Inner projections for two particles on a 4-sphere, with dipolar repulsion

Two spin-½ fermions on the surface of a 4-sphere in ℝ⁵ have H = −½(∇₁² + ∇₂²) + V, with V = 10/r³ along the chord r, for unit radius. E is the lowest level of symmetry ³P°, whose states are functions of r times z₁ − z₂.

Bounds are rounded outwards (lower ones down, upper ones up). Gaps come from the printed numbers.

Write the state as f(r) times the free state with orbital momenta 0 and 1. On f, H = 2 + K + V, and means ⟨…⟩ have the weight r⁵(4 − r²) on [0, 2]. Here Krᵏ = ¼k(k + 8) rᵏ − k(k + 4) rᵏ⁻², so Kr = −5/r + (9/4)r and Kr² = −12 + 5r². Its levels are 0, 5, 12, … ⟨Krᵏ⟩ = 0 and ⟨r⟩ = 32/21 give ⟨r⁻¹⟩ = 24/35, ⟨r²⟩ = 12/5, ⟨r³⟩ = 128/33, ⟨r⁴⟩ = 32/5, ⟨r⁵⟩ = 1536/143, ⟨r⁶⟩ = 128/7 and ⟨r⁷⟩ = 2048/65.

Schwarz's inequality gives V ≥ |g⟩⟨g|/⟨g²/V⟩ for any g. Choosing g = (K − ε)f makes this weaker repulsion solvable: it lifts as many of K's levels above ε as the quadratic form G = ⟨fg⟩ + ⟨g²/V⟩ has negative directions. Try f = 1, with Kf = 0 and 1/V = r³/10:
⟨r³f²⟩ = ⟨r³⟩ = 128/33.
So G = (64/165)ε² − ε, negative from 0 to 2.578. Hence E − 2 ≥ 2.578.

At ε = 2.873, one level must be lifted:
f = 1 − 1.7r − 0.55r²
g = 8.5/r + 3.727 + 1.0591r − 1.16985r²
⟨fg⟩ ≈ ⟨8.5/r − 10.723 − 9.9518r − 5.02017r² + 1.40624r³ + 0.643418r⁴⟩ ≈ −22.5351
⟨g²/V⟩ ≈ ⟨7.225r + 6.3359r² + 3.18952r³ − 1.19929r⁴ − 0.759837r⁵ − 0.247798r⁶ + 0.136855r⁷⟩ ≈ 22.5309.
G ≈ −0.0042 < 0, so E − 2 ≥ 2.873. Bazley's projection on 1, 2, 4, 8 and 16 of K's eigenfunctions gives 2.578, 2.864, 2.874532, 2.874565 and 2.874575286.

Building f from the first n of 1, r, r², …, with Rayleigh–Ritz in the same, encloses E − 2. Gaps are relative to V's shift of this level, about 2.87.
n | lower | upper | gap | time
2 | 2.865 | 2.891 | 0.91% | 8 ms
3 | 2.8734 | 2.8759 | 0.087% | 10 ms
4 | 2.87445 | 2.87465 | 0.0070% | 10 ms
6 | 2.8745746 | 2.8745779 | 0.00011% | 20 ms
8 | 2.87457507 | 2.87457550 | 1.5×10⁻⁵% | 30 ms
12 | 2.8745753084 | 2.8745753106 | 7.7×10⁻⁸% | 60 ms
So 4.8745753084 ≤ E ≤ 4.8745753106.